Temple's bound for H₆⁵⁺ as an uneven chain

Nuclei 1–6, each of charge 1, are fixed on the z axis at 0, 0.8, 1.6, 2.8, 4 and 5.2. An electron in ℝ³, at distances r₁, …, r₆ from them, has H = −½Δ − 1/r₁ − … − 1/r₆ in atomic units. We enclose its ground energy E from a trial function's mean ⟨H⟩ and variance σ².

Bounds are rounded outwards (lower ones down, upper ones up), and gaps come from the printed numbers. Each basis's ⟨H⟩ and Eckart's numerator are rounded up, and ρ and Eckart's denominator down.

The point group is C∞v, and no two sites are equivalent. The distances, which the sums use unrounded, are
site | to 1 | to 2 | to 3 | to 4 | to 5 | to 6 | others' charge/distance, summed | ⟨H⟩ in its 1s orbital
1 | 0 | 0.8 | 1.6 | 2.8 | 4 | 5.2 | 2.67 | −2.65
2 | 0.8 | 0 | 0.8 | 2 | 3.2 | 4.4 | 3.54 | −3.10
3 | 1.6 | 0.8 | 0 | 1.2 | 2.4 | 3.6 | 3.40 | −3.20
4 | 2.8 | 2 | 1.2 | 0 | 1.2 | 2.4 | 2.94 | −3.06
5 | 4 | 3.2 | 2.4 | 1.2 | 0 | 1.2 | 2.65 | −2.80
6 | 5.2 | 4.4 | 3.6 | 2.4 | 1.2 | 0 | 1.95 | −2.27

The ground state has no node, so the group leaves it unchanged, and all trial functions below are invariant too. If ρ is at most the next level of that symmetry, then ⟨(H−E)(H−ρ)⟩ ≥ 0, so E ≥ ⟨H⟩ − σ²/(ρ − ⟨H⟩) once ⟨H⟩ < ρ. Birman–Schwinger with N Sturmian shells on each of the 6 sites and a bounded tail certifies these floors under the first three such levels:
N | lowest | second | third | time
2 | −4.72 | −4.14 | −3.90 | 60 ms
4 | −3.90 | −3.31 | −2.85 | 50 ms
6 | −3.75 | −3.17 | −2.63 | 70 ms
8 | −3.72 | −3.14 | −2.58 | 0.1 s
12 | −3.70 | −3.13 | −2.56 | 0.3 s
20 | −3.696 | −3.119 | −2.545 | 2.8 s
So take ρ = −3.12.

As a first trial function u, add up
−e^(−0.3r₁²) + 4e^(−2.5r₁²);
e^(−0.3r₂²) + 10e^(−2.5r₂²);
4e^(−0.3r₃²) + 10e^(−2.5r₃²);
−e^(−0.3r₄²) + 5e^(−2.5r₄²);
e^(−0.3r₅²) + 2e^(−2.5r₅²).
With T = −½Δ and V = T − H, normalized u has ⟨T⟩ = 1.317, ⟨V⟩ = 4.910, ‖Tu‖² = 5.225, 2⟨Tu,Vu⟩ = 18.563 and ⟨V²⟩ = 27.868. So ⟨H⟩ is in [−3.594, −3.593] and σ² = ‖Hu‖² − ⟨H⟩² ≈ 5.225 − 18.563 + 27.868 − 12.912, from unrounded integrals, is at most 1.62, which gives E ≥ −3.594 − 1.62/0.473 ≥ −7.02.

Now give each site Gaussians with exponents 0.06×2.5ʲ, j = 0–31 for s, 1–10 for p, 1–6 for d and 2–4 for f, and keep their combinations of that symmetry; the interval integrals take 37 s. Temple uses the Ritz vector, and Lehmann's bound is Temple's maximized over the basis, which grows in j or in angular momentum, whichever gives the smaller σ². The split is the percentage of σ² within 0.08 of a site, from 0.08 to 0.8, and beyond 0.8 (uncertified).
basis | size | ⟨H⟩ | σ² ≤ | split | Temple | Lehmann | its gap/(−E)
s, j≤3 | 24 | −3.611 | 1.32 | 39/52/9 | −6.30 | −6.00 | 65%
s, j≤6 | 42 | −3.691 | 0.573 | 86/14/<1 | −4.70 | −4.58 | 24%
s, j≤10 | 66 | −3.693 | 0.118 | 86/13/1 | −3.90 | −3.88 | 5.1%
s, j≤15 | 96 | −3.6931 | 0.0265 | 40/57/3 | −3.740 | −3.734 | 1.1%
sp, j≤15 | 156 | −3.6940 | 0.0133 | 79/19/2 | −3.718 | −3.716 | 0.60%
sp, j≤20 | 186 | −3.69401 | 0.00403 | 32/62/6 | −3.7011 | −3.7001 | 0.16%
spd, j≤20 | 222 | −3.69411 | 0.00110 | 98/1/1 | −3.6961 | −3.6960 | 0.051%
spd, j≤25 | 252 | −3.694116 | 0.000134 | 82/13/5 | −3.69435 | −3.69434 | 0.0061%
spd, j≤31 | 288 | −3.6941165 | 3.33×10⁻⁵ | 29/51/20 | −3.694175 | −3.694167 | 0.0014%
spdf, j≤31 | 306 | −3.6941165 | 3.03×10⁻⁵ | 32/46/22 | −3.694170 | −3.694164 | 0.0013%
In the last row Temple's bound is 3.03×10⁻⁵/0.574 ≈ 5.3×10⁻⁵ under ⟨H⟩, and beats the Sturmian floor −3.696.

Raising the top exponent from 5.5×10⁶ to 5.3×10⁸ divides σ² by 8.2 and lifts Temple's bound by 0.0018, while the unrounded ⟨H⟩ moves by less than 10⁻⁹. A missing cusp costs variance in proportion to (charge × ψ)² at the site. The best ψ has |ψ| = 0.36 at {1}, |ψ| = 0.74 at {2}, |ψ| = 0.75 at {3}, |ψ| = 0.37 at {4}, |ψ| = 0.13 at {5} and |ψ| = 0.026 at {6}, which, counting every site, predicts shares of 9%, 39%, 40%, 10%, 1% and <1%; within 0.08 of the sites, the row spd, j≤20 has 9%, 40%, 40%, 10%, 1% and <1%.

Leaving out some of the 306 functions moves the two unrounded bounds as follows:
left out | ⟨H⟩ rises by | Lehmann falls by
j>10 | 6.7×10⁻⁶ | 0.16
exponents up to 0.15 | 4.5×10⁻⁶ | 4.4×10⁻⁵
p | 8.9×10⁻⁵ | 0.0051
d | 4.5×10⁻⁵ | 0.0024
f | 6.8×10⁻⁸ | 3.7×10⁻⁶
those on {1} | 0.0016 | 0.0023
those on {2} | 0.0066 | 0.0076
those on {3} | 0.0075 | 0.31
those on {4} | 0.0041 | 0.0032
those on {5} | 0.00054 | 0.00022
those on {6} | 2.3×10⁻⁵ | 4.0×10⁻⁵

The second level's floor from N = 2, −4.14, is under E itself and can't serve as ρ. With ρ = −3.31 from N = 4, Temple's last gap would be 7.9×10⁻⁵ in place of 5.3×10⁻⁵. Lehmann's method with two levels under ρ = −2.55 gives E ≥ −3.694140. Its floor for the second level of this symmetry, with the second Ritz value, puts that level in [−3.117922, −3.117874], which is [0.576194, 0.576266] above E. By Eckart's inequality, at most (⟨H⟩ − E)/(ρ − E) ≤ 2.4×10⁻⁵/0.574 ≤ 4.2×10⁻⁵ of the last Ritz vector's squared norm lies outside the true state. Altogether −3.69414 ≤ E ≤ −3.6941165.